Be³⁺ in a spherical cavity with a screening cloud: Temple and Lehmann bounds

In atomic units, H = −½∇² − 4/r + 4.5 − 1.5r² acts in the 3D continuum region r < 1, with ψ = 0 at r = 1. The terms after the first two are the potential of a uniform cloud of charge −3 that fills the ball. Enclose E, the lowest level with ℓ = 1. Levels are counted within that sector.

Bounds, including intermediate ones, are rounded outwards (lower ones down, upper ones up). Gaps and percentages come from the printed numbers.

If E < ρ ≤ E₂, the second level, then (H − E)(H − ρ) ≥ 0. That gives Temple's E ≥ ⟨H⟩ − variance/(ρ − ⟨H⟩) whenever ⟨H⟩ < ρ. The terms 4.5 − 1.5r² are at least 3. Removing the wall at r = 1 lowers every level, to the Coulomb level n = 1 + 2 = 3, so E₂ ≥ −4²/(2·3²) + 3 ≥ 2.111. A share 0.26 of the kinetic energy holds −4/r above its level n = 2, −2/0.26. The other 0.74 sees the empty cavity, whose second level exceeds 29.83, so E₂ ≥ 0.74·29.83 − 2/0.26 + 3 ≥ 17.38. The tangent 4/r ≤ (5/8)/r² + 32/5 turns the empty cavity's Bessel order 3/2 into 1. That function's second positive zero exceeds 7.015, so E₂ ≥ 7.015²/2 − 32/5 + 3 ≥ 21.20. Rounding down, take ρ = 21.

Put r = x and write the radial function as r f(x). On 0 < x < 1,
  Hf = [−x f″ − 4f′ − (8 − 9x + 3x³)f]/(2x).
The measure is x⁴ dx, and f needs f(1) = 0. The first three basis functions are
  f₁ = 1 − x,  Hf₁ = −2/x + 17/2 − (9/2)x − (3/2)x² + (3/2)x³
  f₂ = x − x²,  Hf₂ = −2/x + 1 + (17/2)x − (9/2)x² − (3/2)x³ + (3/2)x⁴
  f₃ = x² − x³,  Hf₃ = −5 + 5x + (17/2)x² − (9/2)x³ − (3/2)x⁴ + (3/2)x⁵
i, j | ⟨fᵢ, fⱼ⟩ | ⟨fᵢ, Hfⱼ⟩ | ⟨Hfᵢ, Hfⱼ⟩
1, 1 | 1/105 | 59/840 | 8369/9240
1, 2 | 1/168 | 43/840 | 36041/36960
2, 2 | 1/252 | 401/9240 | 287657/240240
1, 3 | 1/252 | 17/440 | 238751/240240
2, 3 | 1/360 | 1997/55440 | 41705/32032
3, 3 | 1/495 | 1439/45045 | 26833/18018

Alone, f₁ has ⟨H⟩ = 59/8 ≈ 7.375 and variance 40.712. Subtracting 40.712/13.625 ≈ 2.988 gives E ≥ 4.38.
The 2×2 secular equation 55ε² − 1924ε + 9960 = 0 has roots 6.3177 and 28.665 (rounded up), so E ≤ 6.3177. Lehmann's vector, which maximizes the Temple bound, is near
  f = 3f₁ − 2f₂ = 3 − 5x + 2x²,
  Hf = −2/x + 47/2 − (61/2)x + (9/2)x² + (15/2)x³ − 3x⁴,
with ⟨H⟩ = 5307/836 ≈ 6.3481 and variance 0.8008. Subtracting 0.8008/14.65 ≈ 0.0547 gives E ≥ 6.2934.
The 3×3 secular equation ε³ − 97.2010ε² + 2193.00ε − 10214.5 ≈ 0 has roots 6.3060, 24.337 and 66.559 (rounded up), so E ≤ 6.3060. Lehmann's vector is near
  f = 201f₁ − 199f₂ + 49f₃ = 201 − 400x + 248x² − 49x³,
  Hf = −4/x + 2529/2 − 2351x + (2021/2)x² + (759/2)x³ − 372x⁴ + (147/2)x⁵,
with ⟨H⟩ ≈ 6.30598617 and variance 0.0011737. Subtracting 0.0011737/14.694 ≈ 0.00007988 gives E ≥ 6.3059062.

More polynomials close the gap, which is given relative to Δ = E₂ − E ≈ 17.9:
functions | Ritz upper | Temple with Ritz's vector | Lehmann lower | gap/Δ | seconds
1 | 7.4 | 4.3 | 4.3 | 0.17 | 0.004
2 | 6.318 | 6.245 | 6.295 | 0.0013 | 0.003
3 | 6.305971 | 6.305862 | 6.305914 | 3.2e-6 | 0.003
4 | 6.3059599 | 6.3059556 | 6.3059580 | 1.1e-7 | 0.004
6 | 6.305959716 | 6.305959632 | 6.305959676 | 2.2e-9 | 0.006

The lower bound that each floor gives, with three functions (the last is min Hψ/ψ for a polynomial with one node):
floor | ρ | Lehmann
free atom | 2.111 | no bound
shared kinetic energy | 17.38 | 6.3058906
inverse-square tangent | 21.2 | 6.3059154
local energy | 24.1 | 6.3059387
At ρ = 21, raising the lower bound from 6.305914 to 6.305959676 closes 80% of the 3-function gap.

The sector's lowest level of H + g/r is concave in g, with slope ⟨1/r⟩. Local-energy bounds put it above 6.51031 at g = 0.1, above 6.10090 at g = −0.1 and below 6.30596 at g = 0. The two chords give 2.0435 ≤ ⟨1/r⟩ ≤ 2.0506.